Three different atoms in a one-dimensional trap

Atoms A, B and C of masses 2, 1 and 1 move on a continuous line, each in a harmonic trap with ħ = ω = 1. Pairs repel by gδ(x − x′), with g(AB) = 2, g(AC) = 0.5 and g(BC) = 1. E is the lowest level of odd parity of the internal motion, without the centre of mass's ½.

Bounds are rounded outwards (lower ones down, upper ones up). Gaps come from the printed numbers.

In mass-scaled coordinates this is a plane oscillator, where a pair of reduced mass μ makes a δ line of strength γ = g√μ: 2√(2/3) = 1.6330 for AB, 0.5√(2/3) = 0.40825 for AC and 1√(1/2) = 0.70711 for BC. Each ordering fills a wedge of angle φ, with cos²φ = (2/3) × (2/3)/2² = 1/9 (70.529°) for BAC, cos²φ = (2/3) × (1/2)/1² = 1/3 (54.736°) for ABC and cos²φ = (2/3) × (1/2)/1² = 1/3 (54.736°) for ACB. Free levels are 2, 2, 4, 4, 4, 4, 6, 6, …, and hard cores on all three pairs give 1 + 180°/70.529° in BAC, so 2 ≤ E ≤ 3.553.

In the free states with (1, 0) and (0, 1) quanta along and across AB, √π V = 1.6330 × [[1, 0], [0, 0]] + 0.40825 × [[1/9, 0.3143], [0.3143, 8/9]] + 0.70711 × [[1/3, −0.4714], [−0.4714, 2/3]] ≈ [[1.914, −0.205], [−0.205, 0.834]], with eigenvalues 0.796 and 1.952, so first order estimates 2 + 0.796/√π = 2.449.

Weinstein weakens each line by letting it act on only n Hermite modes. With G their free resolvent, each negative eigenvalue of 1/γ + G(ε) is a level lifted above ε. Take ε = 2.37 and the mode x exp(−x²/2), which leaves 0.87 for the motion across. On one line G = Γ(−0.185)/2Γ(0.315) = −1.0914. Between lines whose directions differ by θ, √π G = Σⱼ C(2j, j) 4⁻ʲ cos²ʲ⁻¹θ (cos²θ − 2j sin²θ)/(2j + 2 − ε):
AB and AC, θ = 70.529°: √(1/9) × [−1/0.37 − (5/6)/1.63 − (31/216)/3.63 − (235/11664)/5.63 − 0.00263/7.63 + …], so the whole series gives G = −0.6126
AB and BC, θ = 54.736°: √(1/3) × [−1/0.37 − (1/2)/1.63 − (7/24)/3.63 − (55/432)/5.63 − (175/3456)/7.63 + …], so G = −1.0169
AC and BC, θ = 180° − 54.736°: −√(1/3) × [−1/0.37 − (1/2)/1.63 − (7/24)/3.63 − (55/432)/5.63 − (175/3456)/7.63 + …], so G = 1.0169.
On AB, AC and BC, 1/γ + G = [[0.6124 − 1.0914, −0.6126, −1.0169], [−0.6126, 2.4495 − 1.0914, 1.0169], [−1.0169, 1.0169, 1.4142 − 1.0914]], with eigenvalues −1.17, −0.0096 and 2.38. Of two free levels under 2.37, none can stay, so E ≥ 2.37. At 2.42, [[−0.291, −0.555, −0.916], [−0.555, 1.547, 0.916], [−0.916, 0.916, 0.511]] lifts one of two, too few.

Rayleigh–Ritz with polynomials in each wedge's polar coordinates gives upper bounds. Gaps are relative to the shift from 2, about 0.373.
n | trial functions | lower | upper | gap | time
1 | 6 | 2.371 | 2.400 | 7.8% | 0.11 s
2 | 18 | 2.37252 | 2.37308 | 0.15% | 0.12 s
4 | 60 | 2.372637 | 2.372660 | 0.0062% | 0.15 s
8 | 126 | 2.3726543 | 2.3726579 | 0.00097% | 0.21 s
16 | 270 | 2.37265719 | 2.37265780 | 0.00016% | 0.40 s
So 2.37265719 ≤ E ≤ 2.37265780. Eight modes give 2.095 without AB (whose trial ⟨V⟩ is 0.023), 2.151 without AC (whose trial ⟨V⟩ is 0.189) and 2.161 without BC (whose trial ⟨V⟩ is 0.095).

The same methods enclose the other low levels of this symmetry.
level | free | bounds (lower at n = 8) | all cores hard
second | 2 | [2.739301, 2.739319] | 1 + 180°/54.736° ≈ 4.289 in ABC
third | 4 | [4.034178, 4.034179] | 1 + 180°/54.736° ≈ 4.289 in ACB
fourth | 4 | [4.327943, 4.327954] | 3 + 180°/70.529° ≈ 5.552 in BAC
fifth | 4 | [4.648108, 4.648153] | 1 + 360°/70.529° ≈ 6.104 in BAC
sixth | 4 | [4.710351, 4.710362] | 3 + 180°/54.736° ≈ 6.289 in ABC

Scaling all couplings:
g(AB), g(AC), g(BC) | lower at n = 16 | upper
0.2, 0.05, 0.1 | 2.0440588 | 2.0440589
1, 0.25, 0.5 | 2.2039797 | 2.2039799
4, 1, 2 | 2.6314307 | 2.6314332
20, 5, 10 | 3.291332 | 3.291343